Bound states of a waveguide link with two leads

· · · · · A ·
· · · · · B C
· · · · D E ·
← F G H I J ·
· K · · L · ·
· · · M N · ·
· · · · ↓ · ·

A to N are unit squares. Each arrow continues its row or column to infinity. With hard walls, bound the eigenvalues λₙ of −∇² below the continuum.

Bounds are rounded outwards (lower ones down, upper ones up). Gaps and binding energies come from the printed numbers.

The leads are 1 wide, so the continuum's edge is π² = 9.869604. Cutting off the leads and separating these pieces, with Neumann conditions on all sides that aren't entirely wall, can only lower any level that lies below the edge:

piece | size | hard on | levels/π²
A | 1×1 | left, right, top | too high: 1 + (1/2)² = 5/4
BC, DE, MN | 2×1 | left, right | (1/2)² + 0 = 1/4; too high: 1 + 0 = 1
FK | 1×2 | bottom, top | 0 + (1/2)² = 1/4; too high: 0 + 1 = 1
GH | 2×1 | bottom, top | too high: 0 + 1 = 1
IJ | 2×1 | right | (1/4)² + 0 = 1/16; (3/4)² + 0 = 9/16; too high: (1/4)² + 1 = 17/16
L | 1×1 | left, right | too high: 1 + 0 = 1

With six values below 1, at most six levels lie there. Hard walls around DEIJ (2×2, with 1/2) prove at least one.

Cut each lead off. A hard wall at the cut raises the levels. A Robin wall with the coefficient κ = √(t − ε), where t is that lead's threshold, can only lower any level that lies below the energy ε. With ε at the edge, finite elements (Lehmann–Goerisch from below, Ritz from above) bracket the count:

lead kept, in widths | Robin levels ≥ | hard levels ≤ | count | time
0 | 4.168, 7.076, 7.101, 7.632, 8.947, 11.24 | 4.169, 7.586, 8.824, 9.394, 9.708, 11.54 | 5 | 0.5 s
1/2 | 4.168, 7.537, 7.826, 7.891, 8.963, 11.18 | 4.169, 7.570, 8.306, 8.322, 9.026, 11.36 | 5 | 0.5 s
3/2 | 4.168, 7.557, 8.018, 8.058, 8.975, 10.63 | 4.169, 7.560, 8.050, 8.088, 8.984, 11.24 | 5 | 0.5 s

Putting ε at each level gives the lower bounds below, and trial tails that decay at the rate κ give the upper ones. Binding is the edge minus the upper bound.

n | κ | lower | upper | binding/edge | gap/binding
1 | 2.387 | 4.16839 | 4.16843 | 57.8% | 0.00070%
2 | 1.52 | 7.55813 | 7.55837 | 23.4% | 0.010%
3 | 1.354 | 8.03339 | 8.03378 | 18.6% | 0.021%
4 | 1.34 | 8.07258 | 8.07300 | 18.2% | 0.023%
5 | 0.9431 | 8.97965 | 8.97981 | 9.02% | 0.018%

So exactly five levels lie below the edge. The maps give the trial probabilities in percent (uncertified), with the sign of ψ, or ± where both signs matter.

n = 1, with under 1% in the leads (rounding makes the sum 99%):
 ·  ·  ·  · <1  ·
 ·  ·  ·  ·  1 <1
 ·  ·  · 21 22  ·
<1 <1  1 34 19  ·
<1  ·  ·  1  ·  ·
 ·  · <1 <1  ·  ·

n = 2, with 1% in the leads:
  ·   ·   ·   ·  +3   ·
  ·   ·   ·   · +31  +6
  ·   ·   ·  ±2 +20   ·
 <1  <1  −4 −19  ±1   ·
 <1   ·   ·  −7   ·   ·
  ·   ·  −1  −5   ·   ·

n = 3, with 13% in the leads:
  ·   ·   ·   ·  <1   ·
  ·   ·   ·   ·  <1  <1
  ·   ·   ·  <1  <1   ·
+61 +11  +1  <1  <1   ·
+13   ·   ·  <1   ·   ·
  ·   ·  <1  −1   ·   ·

n = 4, with 11% in the leads:
  ·   ·   ·   ·  +1   ·
  ·   ·   ·   ·  +8  +2
  ·   ·   ·  <1  +2   ·
 +1  <1  <1  −1  <1   ·
 <1   ·   ·  +8   ·   ·
  ·   · +12 +54   ·   ·

n = 5, with 2% in the leads:
  ·   ·   ·   ·  +6   ·
  ·   ·   ·   · +26  +7
  ·   ·   ·  −4 −11   ·
 <1  +1  +9 +20  −5   ·
 <1   ·   ·  +5   ·   ·
  ·   ·  −1  −3   ·   ·